Counting the bound states of a well between two plateaus

(a) A particle on the line has H = −d²/dx² + V with V = tanh³x + 8 tanh²x (ħ²/2m = 1). How many levels E₀ < E₁ < … lie below the continuum? Also enclose the highest of them.
(b) As in (a), with V = 2 tanh³x + 8 tanh²x.

Bounds are rounded outwards (lower ones down, upper ones up). Gaps and percentages come from the rounded numbers as printed.

(a) Put t = tanh x ∈ (−1, 1), so that t′ = 1 − t² and V = t³ + 8t², which tends to 7 on the left and 9 on the right. The continuum starts at 7, which is also the min–max value of any level that doesn't exist.

The Rosen–Morse potential V₀ = 35t²/4 + 5t/8 has levels eₙ = 35/4 − (5/2 − n)² − (25/256)/(5/2 − n)² while 5/2 − n > √5/4, and a continuum from 65/8. Since
  V − V₀ + 9/8 = t³ − 3t²/4 − 5t/8 + 9/8 = (t + 1)[(t − 7/8)² + 23/64] ≥ 0
min–max gives E₂ ≥ 65/8 − 9/8 = 7. So there are at most two levels.

Take φ = e^(−x/4) (sech x)^(3/2) and the orthogonal χ = (t + 1/6)φ. Matrix elements are taken as (g, Hh) = ∫(g′h′ + Vgh). Averaging over the normalized φ², (n + 3)⟨tⁿ⁺¹⟩ = n⟨tⁿ⁻¹⟩ − (1/2)⟨tⁿ⟩, so ⟨t⟩ = −1/6, ⟨t²⟩ = 13/48, ⟨t³⟩ = −3/32, ⟨t⁴⟩ = 55/384 and ⟨t⁵⟩ = −49/768. Then
  (φ, Hφ) = ⟨t³ + 41t²/4 + 3t/4 + 1/16⟩ = −3/32 + 533/192 − 1/8 + 1/16 = 503/192
  (φ, Hχ) = ⟨t⁴ + 143t³/12 + 65t²/24 − 21t/16 − 23/96⟩ = 55/384 − 143/128 + 845/1152 + 7/32 − 23/96 = −301/1152
  (χ, Hχ) = ⟨t⁵ + 175t⁴/12 + 187t³/36 − 311t²/72 − 23t/24 + 529/576⟩ = −49/768 + 9625/4608 − 187/384 − 4043/3456 + 23/144 + 529/576 = 19993/13824
  ‖χ‖² = ⟨t² + t/3 + 1/36⟩ = 13/48 − 1/18 + 1/36 = 35/144
The Ritz values solve (E − 503/192)(E − 19993/3360) = 12943/46080, so E₀ ≤ 19197/4480 − √((22381/13440)² + 12943/46080) < 2.538 and E₁ ≤ 19197/4480 + √((22381/13440)² + 12943/46080) < 6.033. That is below 7, so the count is exactly two.

The Rosen–Morse potential V₀ = 204t²/25 + 21t/25 has levels eₙ = 204/25 − (12/5 − n)² − (441/2500)/(12/5 − n)² while 12/5 − n > √42/10, and a continuum from 183/25. Since
  V − V₀ + 9/25 = t³ − 4t²/25 − 21t/25 + 9/25 = (t − 3/5)²(t + 1) + t²/25 ≥ 0
min–max gives E₁ ≥ 611/100 − 9/25 = 23/4.

So 5.750 ≤ E₁ ≤ 6.033, a gap of 29% of its binding energy (0.986). Numerically (uncertified) E₁ ≈ 6.0143. On the same scale the lower bound misses it by 27%, and the upper by 1.9%.

(b) Put t = tanh x ∈ (−1, 1), so that t′ = 1 − t² and V = 2t³ + 8t², which tends to 6 on the left and 10 on the right. The continuum starts at 6, which is also the min–max value of any level that doesn't exist.

The Rosen–Morse potential V₀ = 6t² has levels eₙ = 6 − (2 − n)² while 2 − n > 0, and a continuum from 6. Since
  V − V₀ = 2t³ + 2t² = 2t²(t + 1) ≥ 0
min–max gives E₂ ≥ 6. So there are at most two levels.

Take φ = e^(−2x/3) (sech x)^(4/3) and the orthogonal χ = (t + 1/2)φ. Averaging over the normalized φ², (n + 8/3)⟨tⁿ⁺¹⟩ = n⟨tⁿ⁻¹⟩ − (4/3)⟨tⁿ⟩, so ⟨t⟩ = −1/2, ⟨t²⟩ = 5/11, ⟨t³⟩ = −53/154, ⟨t⁴⟩ = 421/1309 and ⟨t⁵⟩ = −709/2618. Then
  (φ, Hφ) = ⟨2t³ + 88t²/9 + 16t/9 + 4/9⟩ = −53/77 + 40/9 − 8/9 + 4/9 = 255/77
  (φ, Hχ) = ⟨2t⁴ + 109t³/9 + 22t²/3 − 4/9⟩ = 842/1309 − 5777/1386 + 10/3 − 4/9 = −1665/2618
  (χ, Hχ) = ⟨2t⁵ + 139t⁴/9 + 265t³/18 + 2t²/3 − 16t/9 + 4/9⟩ = −709/1309 + 58519/11781 − 14045/2772 + 10/33 + 8/9 + 4/9 = 5211/5236
  ‖χ‖² = ⟨t² + t + 1/4⟩ = 5/11 − 1/2 + 1/4 = 9/44
The Ritz values solve (E − 255/77)(E − 579/119) = 308025/155771, so E₀ ≤ 5352/1309 − √((1017/1309)² + 308025/155771) < 2.483 and E₁ ≤ 5352/1309 + √((1017/1309)² + 308025/155771) < 5.696. That is below 6, so the count is exactly two.

The Rosen–Morse potential V₀ = 117t²/16 + 9t/8 has levels eₙ = 117/16 − (9/4 − n)² − (81/256)/(9/4 − n)² while 9/4 − n > 3/4, and a continuum from 99/16. Since
  V − V₀ + 1/4 = 2t³ + 11t²/16 − 9t/8 + 1/4 = (t − 1/3)²(2t + 97/48) + 11/432 ≥ 0
min–max gives E₁ ≥ 2219/400 − 1/4 = 2119/400.

So 5.297 ≤ E₁ ≤ 5.696, a gap of 124% of its binding energy (0.322). Numerically (uncertified) E₁ ≈ 5.6783. On the same scale the lower bound misses it by 118%, and the upper by 5.5%.